Choosing operators to bound the splitting between two spin states: 7 electrons in 5 orbitals of ClO at 2.60 Å

ClO, with its nuclei 2.60 Å apart along z. We keep 7 electrons in 5 localized ROHF/cc-pVTZ orbitals of the doublet, and freeze the other 18. Filled in the mean field: 1 = σ(Cl–O), 2 = py(Cl), 3 = px(O). Half filled: 4 = py(O). Empty: 5 = σ*(Cl–O).

Let a_p and b_p remove an up and a down electron from orbital p, and E_pq = a_p†a_q + b_p†b_q. Then H = Σ h_pq E_pq + ½ Σ (pq|rs) (E_pq E_rs − δ_qr E_ps) is defined by these rounded integrals, with h_pq = h_qp and (pq|rs) = (qp|rs) = (rs|pq). Any others are set to zero. That can drop small repulsion integrals, apart from their mean field, which we add to h. With that and the rounding, this H is only a model of the active space. Energies are in millihartree.
h11 = −2911, h22 = −2276, h33 = −3416, h44 = −3455, h55 = −2904, h15 = 514, h24 = −41
(11|11) = 441, (11|22) = 337, (11|33) = 451, (11|44) = 457, (11|55) = 445, (22|22) = 532, (22|33) = 194, (22|44) = 196, (22|55) = 341, (33|33) = 809, (33|44) = 742, (33|55) = 485, (44|44) = 841, (44|55) = 493, (55|55) = 468
(12|12) = 14, (13|13) = 18, (14|14) = 18, (15|15) = 205, (25|25) = 16, (34|34) = 41, (35|35) = 22, (45|45) = 22
(11|15) = −52, (11|24) = 3, (22|15) = 131, (22|24) = −12, (33|15) = −244, (33|24) = 15, (44|15) = −250, (44|24) = 17, (55|15) = −71, (55|24) = 3
(12|25) = 15, (12|45) = −2, (13|35) = −20, (14|45) = −20, (15|24) = −11

Let E₁ be the lowest energy of this finite-basis H for 7 electrons with total spin 1/2 (sector 1), and E₂ that for 7 electrons with total spin 3/2 (sector 2), in the same orbitals. To bound E₂ − E₁ we need both energies from both sides. ⟨H⟩ is linear in the moments γ_pq = ⟨E_pq⟩ and Γ(pq|rs) = ⟨E_pq E_rs⟩ − δ_qr γ_ps, the spin-free one- and two-electron reduced density matrices (RDMs). As H is real, we can take the state to be real, with γ_pq = γ_qp and Γ(pq|rs) = Γ(rs|pq) = Γ(qp|sr). Minimizing ⟨H⟩ over all values of the moments that meet a chosen set of necessary conditions is a semidefinite program, and gives a lower bound (the variational 2-RDM method, or bootstrap).

Our operators are the excitations E_pq, the triplet excitations M_pq = √6 b_p†a_q, the singlet pairs S_pq = b_q a_p + b_p a_q, the triplet pairs T_pq = √6 a_q a_p, the hole pairs S† and T†, and c_p = √2 a_p and c†. The square roots only clear fractions. Averaging a state over all directions of its spin leaves γ and Γ unchanged, so we always do so, for trial states too. Then γ and Γ determine the averages of our operators' products. Normal ordering gives
⟨E_pq†E_rs⟩ = δ_pr γ_qs + Γ(qp|rs)
⟨M_pq†M_rs⟩ = 3δ_pr γ_qs − Γ(qp|rs) − 2Γ(qs|rp)
⟨S_pq†S_rs⟩ = Γ(pr|qs) + Γ(ps|qr)
For holes, add 2δ_pq w_rs + 2δ_rs w_pq − δ_ps w_rq − δ_rq w_ps to each Γ(pq|rs), where w = δ − γ.

The N-representability conditions that we impose are:
- Sum rules, two for the number of electrons and one for the total spin: in sector 1, Σ γ_pp = 7, Σ_r Γ(pq|rr) = 6γ_pq and Σ Γ(pq|qp) = −12, and in sector 2, Σ γ_pp = 7, Σ_r Γ(pq|rr) = 6γ_pq and Σ Γ(pq|qp) = −18.
- Box bounds: 0 ≤ γ_pp ≤ 2, 0 ≤ Γ(pp|qq) ≤ 4, and any other γ is within ±1 and Γ within ±2.
- ⟨A†A⟩ ≥ 0 for each single operator A above.
- The square O†O has ⟨O†O⟩ ≥ 0 for every real combination O of the operators in a chosen basis, so that their moment matrix ⟨A†B⟩ is positive semidefinite. It has a block for each type of operator, and the constant 1 counts as type E. Complete blocks give the P (S, T), Q (S†, T†) and G (E, M) conditions.

This H is small enough to diagonalize, so we do that first. To make a trial state for each sector, we take the main kets of its exact lowest state, and optimize and round their amplitudes. Each trial state, which we don't normalize, gives an upper bound. In its kets, pq creates the singlet pair a_p†b_q† + a_q†b_p†, pp creates a_p†b_p†, and a lone p creates a_p†.
ψ₁ = 50|11 22 33 4⟩ − 29|22 33 55 4⟩ + 20|14 22 33 5⟩ + 9|15 22 33 4⟩
Its energy is U₁ ≈ −12413.794, and its correlation energy, counted from its first ket, is 130. The orbitals hold 1.42, 2.00, 2.00, 1.00 and 0.58 electrons.

ψ₂ = 100|11 22 3 4 5⟩ + 66|22 55 1 3 4⟩ + 24|11 44 2 3 5⟩ − 17|44 55 1 2 3⟩
Its energy is U₂ ≈ −12410.419. The orbitals hold 1.69, 1.94, 1.00, 1.06 and 1.31 electrons. We also solve each sector with complete blocks beforehand, and use those bounds and the exact energies to decide when to stop.

Each sector's gap is its U minus its lower bound, a gain is a rise of that bound, and the window on E₂ − E₁ is the sum of the two gaps. We use one basis for both sectors. We start with the operators that come nearest to annihilating ψ₁:
Block E: E21, E23, E24, E25, E31, E32, E34, E35
Block M: M21, M22, M23, M24, M25, M31, M32, M33, M34, M35
Block S: S15, S44
Block S†: all but S11†, S14†, S45† and S55†
Block T†: all but T14†, T15† and T45†
Block c†: c2†, c3†
The bounds are then −14463 and −14430.

At each step we look for single operators or groups of up to three that would rule out either sector's minimizer, and shortlist them by cheap estimates that use the trial states. We try each candidate by solving both sectors again, and keep the one that narrows the window most per operator. Those that we show or work through are picked afterwards: the winner, the best for each sector alone, and a sample that favours the better ones. We give each with the lowest eigenvalue that its block would have at each sector's minimizer. It can gain only where that is negative. Choices are made before rounding, and ties or very near ties are broken arbitrarily. Gains, losses and computed bounds follow from the rounded gaps, so a very small gain or loss shows as zero. Moments, matrix entries, weights and other diagnostics are each rounded from unrounded values, so they can disagree in the last digits, or show as zero when small. Numbers are computed in floating point unless they are called proved. Proved bounds are rounded outwards, and their differences come from the printed numbers. By the minimizer we mean the optimal moments, taken near their analytic centre if they aren't unique.

The dual solution is a certificate: it writes ⟨H⟩ as the bound plus nonnegative terms, such as weighted squares. A term's slack is its value in ψ, so the slacks add up to the gap and show where the bound, or ψ, falls short. In a tight certificate, an operator's square can therefore have a large weight only if the operator nearly annihilates ψ. A certificate's split into squares isn't unique, so squares that we quote in different places can come from different splits.

Step 1. The gaps are 2049 and 2020. We try 20 candidates, and show 9.
Sector 2. Slack in each block or other part of the certificate, leaving out any that rounds to zero: box bounds 1850, single operators 70, E 43, T† 57.
The minimizer in sector 1 has Γ(13|13) = −2 (0.00 in ψ₁; coefficient 18 in ⟨H⟩, counting every term with this moment), Γ(35|35) = −2 (0.00 in ψ₁; coefficient 22 in ⟨H⟩), Γ(15|15) = −2 (−0.74 in ψ₁; coefficient 205 in ⟨H⟩), γ11 = 1.77, γ33 = 1.00, γ55 = 1.61, Γ(11|11) = 1.55, Γ(33|33) = 0 and Γ(55|55) = 1.22. For O = S11† + S33† + S55†,
⟨O†O⟩ = [4 − 4γ11 + 2Γ(11|11)] + [4 − 4γ33 + 2Γ(33|33)] + [4 − 4γ55 + 2Γ(55|55)] + 4Γ(13|13) + 4Γ(15|15) + 4Γ(35|35) = 0.02 + 0.00 + 0.00 − 8.00 − 8.00 − 8.00 = −23.98, against 0.4 in ψ₁.
add | eigenvalue in sector 1 | in sector 2 | gain in sector 1 | in sector 2
E13 | −1.5 | −1.8 | 22 | 36
E15 | −1.7 | −1.7 | 37 | 38
E53 | −1.6 | −1.9 | 28 | 43
M15 | −5.0 | −4.7 | 10 | 9
M53 | −5.2 | −4.4 | 42 | 32
S11, S33, S55 | −10 | −10 | 872 | 893
S11, S55 | −7.9 | −8.3 | 792 | 813
S11†, S55† | −13 | −12 | 1400 | 1407
S14† | −4.0 | −4.0 | 16 | 16
We keep S11† and S55†.

Step 2. The gaps are 649 and 613. We try 19 candidates, and show 9.
The minimizer in sector 1 has Γ(15|42) = 2 (0.00 in ψ₁; coefficient −22 in ⟨H⟩) and γ15 = −0.87 (−0.01 in ψ₁; coefficient 1028 in ⟨H⟩). For A = M45, B = M21 and C = M41,
⟨A†A⟩ = 3γ55 − 2Γ(44|55) − Γ(45|54) = 2.23
⟨A†B⟩ = −Γ(12|45) − 2Γ(15|42) = −6, ⟨B†B⟩ = 3γ11 − 2Γ(11|22) − Γ(12|21) = 2.31
⟨A†C⟩ = 3γ15 − Γ(14|45) − 2Γ(15|44) = −5.61, ⟨B†C⟩ = −2Γ(11|24) − Γ(12|41) = −0.10, ⟨C†C⟩ = 3γ11 − 2Γ(11|44) − Γ(14|41) = 2.23
So O = A + 0.7B + 0.7C has ⟨O†O⟩ = −12, against 0.8 in ψ₁.
add | eigenvalue 1 | eigenvalue 2 | gain 1 | gain 2
E15 | −1.8 | −2.0 | 38 | 38
E15, E42, E51 | −3.9 | −3.9 | 81 | 88
E54 | −0.75 | −1.8 | 3 | 8
M41, M45 | −6.4 | −6.2 | 113 | 150
M45 | −3.8 | −4.0 | 15 | 16
M54 | −1.0 | −0.047 | 0 | 1
S55 | −0.80 | −0.95 | 22 | 26
T15† | −2.2 | −2.8 | 4 | 6
T45† | −2.0 | −1.1 | 0 | 0
We keep M41 and M45.

Step 3. The gaps are 536 and 463. We try 26 candidates, and show 9.
The minimizer in sector 2 has Γ(15|24) = 1.90 (0.11 in ψ₂; coefficient −22 in ⟨H⟩), γ22 = 1.11, γ55 = 1.11, Γ(15|51) = −1.11 and Γ(24|42) = −1.11. For O = E15 − E42,
⟨O†O⟩ = [γ55 + Γ(15|51)] + [γ22 + Γ(24|42)] − 2Γ(15|24) = 0.00 + 0.00 − 3.80 = −3.80, against 1.0 in ψ₂.
add | eigenvalue 1 | eigenvalue 2 | gain 1 | gain 2
E14 | −1.5 | −1.7 | 7 | 8
E15, E22, E51 | −3.3 | −3.1 | 242 | 232
E15, E42 | −2.6 | −2.5 | 64 | 61
E15, E51 | −2.6 | −2.4 | 67 | 60
E54 | −1.3 | −1.8 | 6 | 8
M15 | −1.2 | −1.2 | 5 | 6
M55 | −2.8 | 0 | 4 | 0
S12, S25 | −0.38 | −0.33 | 70 | 50
T15† | −2.7 | −2.8 | 6 | 6
We keep E15, E22 and E51.

Step 4. The gaps are 294.3 and 230.5. We try 22 candidates, and show 7.
The minimizer in sector 1 has Γ(22|22) = 0 (2.00 in ψ₁), γ22 = 1.00 (2.00 in ψ₁), Γ(15|44) = 0.60 (−0.01 in ψ₁; coefficient −500 in ⟨H⟩), γ44 = 0.95, γ55 = 1.24, Γ(15|22) = −0.54, Γ(15|51) = −0.87, Γ(22|44) = 1.51 and Γ(44|44) = 0.03. For O = E22 − E44 + 0.8 E15,
⟨O†O⟩ = [γ22 + Γ(22|22)] + [γ44 + Γ(44|44)] + 0.64[γ55 + Γ(15|51)] − 2Γ(22|44) + 1.6Γ(15|22) − 1.6Γ(15|44) = 1.00 + 0.98 + 0.24 − 3.02 − 0.86 − 0.96 = −2.62, against 1.3 in ψ₁.
add | eigenvalue 1 | eigenvalue 2 | gain 1 | gain 2
1 | −0.23 | −0.33 | 34.4 | 36.2
E11 | −0.25 | −0.45 | 10.6 | 28.5
E33 | −0.28 | −0.42 | 26.3 | 24.9
E42 | −0.36 | −0.048 | 9.6 | 1.4
E44 | −1.3 | −0.75 | 75.7 | 36.4
S14† | −2.6 | −2.6 | 9.2 | 8.3
T45† | −2.8 | −0.90 | 6.1 | 0.1
We keep E44, which counts the electrons in py(O).

Step 5. The gaps are 218.6 and 194.1. We try 23 candidates, and show 6.
The minimizer in sector 2 has Γ(22|22) = 0.54 (1.89 in ψ₂), γ22 = 1.27 (1.94 in ψ₂), γ33 = 1.25, γ44 = 1.26, Γ(22|33) = 1.76, Γ(22|44) = 1.75, Γ(33|33) = 0.49, Γ(33|44) = 1.03 and Γ(44|44) = 0.52. For O = E22 − 0.6 E33 − 0.6 E44,
⟨O†O⟩ = [γ22 + Γ(22|22)] + 0.36[γ33 + Γ(33|33)] + 0.36[γ44 + Γ(44|44)] − 1.2Γ(22|33) − 1.2Γ(22|44) + 0.72Γ(33|44) = 1.81 + 0.63 + 0.64 − 2.11 − 2.10 + 0.74 = −0.39, against 0.64 in ψ₂.
add | eigenvalue 1 | eigenvalue 2 | gain 1 | gain 2
1 | −0.031 | −0.018 | 3.7 | 2.4
E14, E54 | −3.1 | −3.0 | 77.4 | 76.0
E33 | −0.39 | −0.33 | 99.1 | 83.9
E42 | −0.55 | −0.082 | 23.8 | 1.8
M15, M42, M51 | −6.2 | −2.9 | 12.5 | 5.7
M44 | −1.9 | 0 | 10.3 | 0.0
We keep E33, which counts the electrons in px(O). To see why E33 and E22 go together, note that E33|11 22 33 4⟩ = E22|11 22 33 4⟩. So this ket of ψ₁ is annihilated by E33 − E22. Its square averages to 0 in ψ₁, against 4.0 for E33 alone. The new certificate in sector 1 has E33 in the square of E22 + 0.74 E15 − 0.66 E44 − 0.55 E33 + 0.37 E51 + …, with weight 164, and its cross terms with E33 supply −198 of the coefficient −488 of Γ(15|33) in ⟨H⟩.

Step 6. The gaps are 119.5 and 110.2. We try 22 candidates, and show 7.
The minimizer in sector 2 has Γ(14|45) = 2 (−0.03 in ψ₂; coefficient −40 in ⟨H⟩), γ11 = 1.76, γ44 = 1.18, γ55 = 1.22, Γ(11|55) = 1.95, Γ(15|15) = 0, Γ(15|44) = 0.32, Γ(15|51) = −0.97 and Γ(44|44) = 0.36. For O = M44 + 0.9 M15 + 0.7 M51,
⟨O†O⟩ = [3γ44 − 3Γ(44|44)] + 0.81[3γ55 − 2Γ(11|55) − Γ(15|51)] + 0.49[3γ11 − 2Γ(11|55) − Γ(15|51)] − 3.2[2Γ(14|45) + Γ(15|44)] − 3.78Γ(15|15) = 2.46 + 0.59 + 1.15 − 13.82 + 0.00 = −9.62, against 6.0 in ψ₂.
add | eigenvalue 1 | eigenvalue 2 | gain 1 | gain 2
1 | −0.11 | −0.058 | 16.6 | 15.5
E14 | −1.7 | −1.8 | 7.5 | 8.0
E14, E54 | −3.2 | −3.1 | 73.7 | 71.8
M15, M44, M51 | −4.1 | −4.8 | 65.6 | 54.7
S14, S45 | −1.4 | −1.7 | 41.1 | 45.6
S14† | −1.9 | −2.4 | 6.9 | 7.6
T15† | −4.0 | −3.5 | 8.0 | 7.9
We keep E14 and E54. Note that E14|14 22 33 5⟩ = 2 E54|11 22 33 4⟩ and E14|15 22 33 4⟩ = −E54|11 22 33 4⟩. In ψ₁, |14 22 33 5⟩, |15 22 33 4⟩ and |11 22 33 4⟩ have amplitudes 20, 9 and 50, so they cancel in E14 − 0.62 E54. Its square averages to 0.031 in ψ₁, against 0.46 for E14 alone. The new certificate in sector 1 has E54 in the square of E14 − 0.66 E54 + 0.07 E25 + …, with weight 29, and its cross terms with E54 supply −38 of the coefficient −40 of Γ(14|45) in ⟨H⟩.

Step 7. The gaps are 45.8 and 38.4. We try 20 candidates, and show 9.
Sector 2. Terms with most slack, taking at most one from each block: the square of E22 + 0.82 E15 − 0.65 E44 − 0.51 E33 + … with weight 143 has 10; the square of E45 with weight 31 has 9; the square of M45 + 0.58 M21 with weight 3.4 has 8.
The minimizer in sector 2 has γ44 = 1.651 (1.06 in ψ₂), γ33 = 1.111, Γ(33|33) = 0.22, Γ(33|44) = 1.57 and Γ(44|44) = 1.30. For O = E33 + 0.7 E44 − 2.2,
⟨O†O⟩ = [γ33 + Γ(33|33)] + 0.49[γ44 + Γ(44|44)] + 4.84 + 1.4Γ(33|44) − 4.4γ33 − 3.08γ44 = 1.331 + 1.446 + 4.840 + 2.198 − 4.888 − 5.085 = −0.158, against 0.24 in ψ₂.
add | eigenvalue 1 | eigenvalue 2 | gain 1 | gain 2
1 | −0.070 | −0.054 | 10.0 | 13.6
E12 | −1.4 | −1.5 | 4.2 | 5.1
E42 | −0.54 | −0.44 | 6.7 | 3.5
E43 | 0 | −0.065 | 0.0 | 0.4
E45 | −1.5 | −1.3 | 6.1 | 5.9
S12, S14, S25 | −0.50 | −0.77 | 1.2 | 2.0
S14, S25 | −0.41 | −0.49 | 1.2 | 2.0
S14, S25, S45 | −0.57 | −0.67 | 1.2 | 2.0
T14† | −2.0 | −1.2 | 7.1 | 4.3
We keep the constant.

Step 8. The gaps are 35.8 and 24.80. We try 22 candidates, and show 8.
The minimizer in sector 2 has Γ(12|45) = 1.70 (0.10 in ψ₂; coefficient −4 in ⟨H⟩) and Γ(14|25) = −1.11 (−0.11 in ψ₂; coefficient 0 in ⟨H⟩). For A = M15, B = M24, C = M42 and D = M44,
⟨A†A⟩ = 3γ55 − 2Γ(11|55) − Γ(15|51) = 0.90
⟨A†B⟩ = −2Γ(12|45) − Γ(15|42) = −3.10, ⟨B†B⟩ = 3γ44 − 2Γ(22|44) − Γ(24|42) = 2.04
⟨A†C⟩ = −2Γ(14|25) − Γ(15|24) = 1.78, ⟨B†C⟩ = −3Γ(24|24) = 0, ⟨C†C⟩ = 3γ22 − 2Γ(22|44) − Γ(24|42) = 0.96
⟨A†D⟩ = −2Γ(14|45) − Γ(15|44) = −1.20, ⟨B†D⟩ = −3Γ(24|44) = −0.63, ⟨C†D⟩ = 3γ24 − 3Γ(24|44) = 0, ⟨D†D⟩ = 3γ44 − 3Γ(44|44) = 0.96
So O = A + 0.7B − 0.5C + 0.4D has ⟨O†O⟩ = −5.1, against 2.1 in ψ₂.
add | eigenvalue 1 | eigenvalue 2 | gain 1 | gain 2
E12 | −1.1 | −1.9 | 2.7 | 6.20
E52 | −0.90 | −1.0 | 1.3 | 0.48
M15 | −2.0 | −1.7 | 4.1 | 3.58
M15, M42, M44 | −3.2 | −2.7 | 10.0 | 8.21
M42, M51 | −2.1 | −2.1 | 3.3 | 3.70
S45† | −0.82 | −0.94 | 0.9 | 0.75
T14† | −1.7 | −1.6 | 7.5 | 6.92
T45† | −2.1 | −1.7 | 5.3 | 1.22
We keep T14†, which puts a triplet pair into σ(Cl–O) and py(O). The new certificate in sector 1 has T14† in the square of T14† − 0.39 T25†, with weight 9.5.

Step 9. The gaps are 28.30 and 17.88. We try 22 candidates, and show 7.
The minimizer in sector 1 has Γ(14|25) = −0.86 (0.00 in ψ₁; coefficient 0 in ⟨H⟩) and γ44 = 1.72 (1.00 in ψ₁). For A = S14†, B = S12† and C = S45†,
⟨A†A⟩ = 2 − γ11 − γ44 + Γ(11|44) + Γ(14|41) = 0.00
⟨A†B⟩ = −γ24 + Γ(11|24) + Γ(12|41) = 0.60, ⟨B†B⟩ = 2 − γ11 − γ22 + Γ(11|22) + Γ(12|21) = 0.01
⟨A†C⟩ = −γ15 + Γ(14|45) + Γ(15|44) = 0.66, ⟨B†C⟩ = Γ(14|25) + Γ(15|24) = −0.39, ⟨C†C⟩ = 2 − γ44 − γ55 + Γ(44|55) + Γ(45|54) = 0
So O = A − 0.9B − 0.9C has ⟨O†O⟩ = −2.9, against 0.05 in ψ₁.
add | eigenvalue 1 | eigenvalue 2 | gain 1 | gain 2
E55 | −0.10 | −0.13 | 0.19 | 0.96
M11, M15, M42 | −1.5 | −0.039 | 1.82 | 0.00
M15, M42, M44 | −1.3 | −0.60 | 4.88 | 1.60
M15, M44 | −0.83 | −0.31 | 4.85 | 1.60
M15, M44, M51 | −0.95 | −0.61 | 5.74 | 2.60
M55 | −0.77 | 0 | 0.41 | 0.00
S14†, S45† | −1.3 | −0.73 | 17.43 | 17.82
We keep S14† and S45†. The new certificate in sector 2 has S14† in the square of S14† − 0.04 S45†, with weight 666.

Step 10. The gaps are 10.87 and 0.056. We try 21 candidates, and show 10.
Sector 2. Terms with most slack: the square of E24 + 0.79 E15 − 0.52 E44 + 1.04 + … with weight 13 has 0.051.
The minimizer in sector 1 has Γ(45|54) = −0.54 (−0.15 in ψ₁; coefficient 22 in ⟨H⟩), γ11 = 1.59, γ15 = 0.01, γ55 = 0.59, Γ(14|41) = −0.47 and Γ(14|45) = 0.52. For O = E45 − 0.4 E41,
⟨O†O⟩ = [γ55 + Γ(45|54)] + 0.16[γ11 + Γ(14|41)] − 0.8[γ15 + Γ(14|45)] = 0.05 + 0.18 − 0.42 = −0.19, against 0.090 in ψ₁.
add | eigenvalue 1 | eigenvalue 2 | gain 1 | gain 2
E11, E42 | −0.032 | −0.0068 | 0.77 | 0.053
E12, E52 | −0.013 | −0.0079 | 0.06 | 0.052
E41, E45 | −0.19 | −0.0079 | 1.17 | 0.025
E42 | −0.028 | −0.0040 | 0.55 | 0.053
E45 | −0.032 | 0 | 0.06 | 0.000
M11 | −0.18 | 0.11 | 0.50 | 0.000
M11, M44 | −0.30 | 0.11 | 0.81 | 0.000
M12 | −0.014 | 0.11 | 0.02 | 0.000
M14 | −0.14 | 0.11 | 0.17 | 0.000
T45† | −0.24 | −0.016 | 1.18 | 0.026
We keep T45†, which puts a triplet pair into py(O) and σ*(Cl–O).

With 16 operators added, the gaps are 9.69 and 0.030. We stop here to keep the program small. Complete blocks would leave 6.19 and 0.003.

The sum-of-squares certificate for the conditions that we chose, rounded to rational numbers and verified in exact arithmetic, proves E₁ ≥ −12423.48. These are some of its main squares:
weight | operator | slack
114 | E15 − 0.87 E44 − 0.82 E33 + 1.1 + … | 0.3
32 | S33† + 0.27 S44† + 0.21 S11† + 0.2 S55† + … | 0.4
30 | S11† + 0.6 S55† + 0.17 S44† − 0.04 S24† | 0.02
17 | S45† − 0.96 S14† + 0.07 S25† | 1.8
Note that E44|11 22 33 4⟩ = |11 22 33 4⟩. So this ket of ψ₁ is annihilated by E44 − 1. Its square averages to 0 in ψ₁, against 1.0 for E44 alone.
Since S33† puts an electron into the nearly full px(O), it nearly annihilates ψ₁, and its square averages to about 0 there.
Note that S11†|22 33 55 4⟩ = S55†|11 22 33 4⟩. These kets have amplitudes −29 and 50 in ψ₁, so they cancel in S11† + 0.58 S55†. Its square averages to 0 in ψ₁, against 0.85 for S11† alone.

The sum-of-squares certificate for the conditions that we chose, rounded to rational numbers and verified in exact arithmetic, proves E₂ ≥ −12410.450. These are some of its main squares:
weight | operator | slack
141 | E15 − 0.8 E44 − 0.8 E33 + 1.12 + … | 0.005
37 | T12† − 0.64 T25† + … | 0.0002
15 | E22 + 0.92 E44 + 0.88 E33 − 3.75 + … | 0.002
8.7 | T25† − 0.32 T14† + 0.04 T45† | 0.001
Since T12† puts an electron into the nearly full py(Cl), it nearly annihilates ψ₂, and its square averages to only 0.038 there.

With the trial states, we have proved −12423.48 ≤ E₁ ≤ −12413.79 and −12410.45 ≤ E₂ ≤ −12410.41, and so 3.34 ≤ E₂ − E₁ ≤ 13.07. In particular, sector 1 is the lower. This holds for this rounded H, and is not a bound for the real molecule. Our earlier diagonalization gave E₂ − E₁ ≈ 3.77.